Rydberg blockade on a 16-site patch of the triangular lattice, at detuning Δ = 6

16 atoms sit on a triangular grid of spacing 1 (dots are empty):
 .   .   1   .
   .   2   3   4
 5   6   7   8
   9  10  11  12
13  14  15   .
   .  16   .   .
A radius of 1.3 blockades 31 pairs. No such pair may be doubly excited. In units of half the Rabi frequency, H = −Σ σˣᵢ − Δk on the allowed configurations, where k counts excited atoms and Δ = 6. Bound the lowest energy E₀.

Bounds, including those on Hψ/ψ, ⟨k⟩ and the cliques' levels, are rounded outwards (lower ones down, upper ones up). Widths come from the printed bounds.

Keeping the blockade only inside the cliques {1,2,3}, {4}, {5}, {6,7,10}, {8,11,12}, {9,13,14}, {15,16} enlarges the space, which can only lower the energy. Each clique is then a superatom whose drive grows as √size, with lowest level −(6 + √(36 + 4×3))/2 > −6.465, −(6 + √(36 + 4×2))/2 > −6.317 and −(6 + √(36 + 4×1))/2 > −6.163, so E₀ ≥ −4×6.465 − 6.317 − 2×6.163 = −44.503.

Off-diagonal elements are ≤ 0, so E₀ ≥ min Hψ/ψ for any ψ > 0 (Barta). The N(k) configurations with k excitations leave at most F(k) atoms free to be excited. Take ψ = 2.7ᵏ. Then Hψ/ψ (last column) is lowest for an excited set that leaves the most free:
k | N | such a set | its free atoms | F | −k/2.7 − 6k − 2.7F ≥
0 | 1 | {} | {1…16} | 16 | −43.2
1 | 16 | {1} | {4…16} | 13 | −41.48
2 | 89 | {1,4} | {5,6,7,9…16} | 11 | −42.45
3 | 218 | {1,4,12} | {5,6,7,9,10,13,14,15,16} | 9 | −43.42
4 | 251 | {1,4,5,12} | {7,10,13,14,15,16} | 6 | −41.69
5 | 138 | {1,4,5,7,12} | {13,14,15,16} | 4 | −42.66
6 | 37 | {1,4,5,7,12,13} | {15,16} | 2 | −43.63
7 | 4 | {1,4,5,7,12,13,15} | {} | 0 | −44.6
So this ψ gives E₀ ≥ −44.60. From above, ψ = 8ᵏ weights the rows by N×64ᵏ, mostly k = 6 (12.5%) and k = 7 (86.7%). The unrounded weights give ⟨k⟩ ≥ 6.8594, so E₀ ≤ −(6 + 2/8)⟨k⟩ ≤ −42.87.

Now let ψ be any function of k. Barta gives E₀ ≥ −44.22 if every ratio r(k) = ψ(k+1)/ψ(k) has F(k)r(k) ≤ 44.22 − 6k − k/r(k−1). Rounding each down:
  r(0) = 44.22/16 → 2.763
  r(1) = (44.22 − 6 − 1/2.763)/13 → 2.912
  r(2) = (44.22 − 12 − 2/2.912)/11 → 2.866
  r(3) = (44.22 − 18 − 3/2.866)/9 → 2.797
  r(4) = (44.22 − 24 − 4/2.797)/6 → 3.131
  r(5) = (44.22 − 30 − 5/3.131)/4 → 3.155
  r(6) = (44.22 − 36 − 6/3.155)/2 → 3.159
and finally 44.22 − 42 − 7/3.159 ≈ 0.0041 ≥ 0. This is a tridiagonal eigenproblem with squared off-diagonals (k+1)F(k) = 16, 26, 33, 36, 30, 24, 14. Rayleigh's upper bound replaces F(k) by its mean (k+1)N(k+1)/N(k), giving 16, 2²×89/16 ≈ 22.3, 3²×218/89 ≈ 22.0, 4²×251/218 ≈ 18.4, 5²×138/251 ≈ 13.7, 6²×37/138 ≈ 9.65, 7²×4/37 ≈ 5.30.

Or each excited atom brings its own factor:
atoms | neighbours | factor | true occupation ≈
1, 16 | 1: {2,3} | 3.16 | 0.83
4, 13 | 4: {3,8} | 5.87 | 0.97
5, 12 | 5: {6,9} | 5.86 | 0.97
2, 15 | 2: {1,3,6,7} | 3.16 | 0.13
3, 14 | 3: {1,2,4,7,8} | 0.15 | <0.0001
6, 11 | 6: {2,5,7,9,10} | 0.3 | <0.0001
8, 9 | 8: {3,4,7,11,12} | 0.16 | <0.0001
7, 10 | 7: {2,3,6,8,10,11} | 3.16 | 0.48
Of the 754 configurations, none is worse than the first of these three:
  {3,6,11,14} excited, none free: −24 − 2/0.15 − 2/0.3 ≥ −44.000
  {1,4,6,11,14} excited, none free: −30 − 1/3.16 − 1/5.87 − 2/0.3 − 1/0.15 ≥ −43.821
  {1,4,5,7,12,14} excited, none free: −36 − 2/3.16 − 1/5.87 − 2/5.86 − 1/0.15 ≥ −43.812
So E₀ ≥ −44.000, against −44.60 with one factor.

Barta's and Rayleigh's bounds, each optimized separately, with parameters counted after symmetry and widths relative to the 1.3895 that driving provably gains below −42:
  ψ(k), from the two tridiagonal eigenvalues (7 parameters): [−44.2169, −42.8719], 96.8%
  a factor per excited atom (8 parameters): [−43.6320, −43.3521], 20%
  × a function of k (14 parameters): [−43.6049, −43.3522], 18%
  × a factor per free atom (19 parameters, 0.2 s): [−43.4019, −43.3867], 1.1%
  × pair factors at distance 2 in the blockade graph (40 parameters, 0.2 s): [−43.4003, −43.3867], 0.98%
  eigenvector (all 754 configurations): [−43.3896, −43.3895]

Eigenvectors also give E₀ ≥ −41.6961 at Δ = 5.75 and −45.0873 at 6.25. By concavity in Δ, the ground state's ⟨k⟩ lies between 4(43.3895 − 41.6961) = 6.7736 and 4(45.0873 − 43.3895) = 6.7912. So a measurement finds one of the 4 maximum independent sets with probability ≥ ⟨k⟩ − 6 ≥ 0.7736 (numerically 0.80).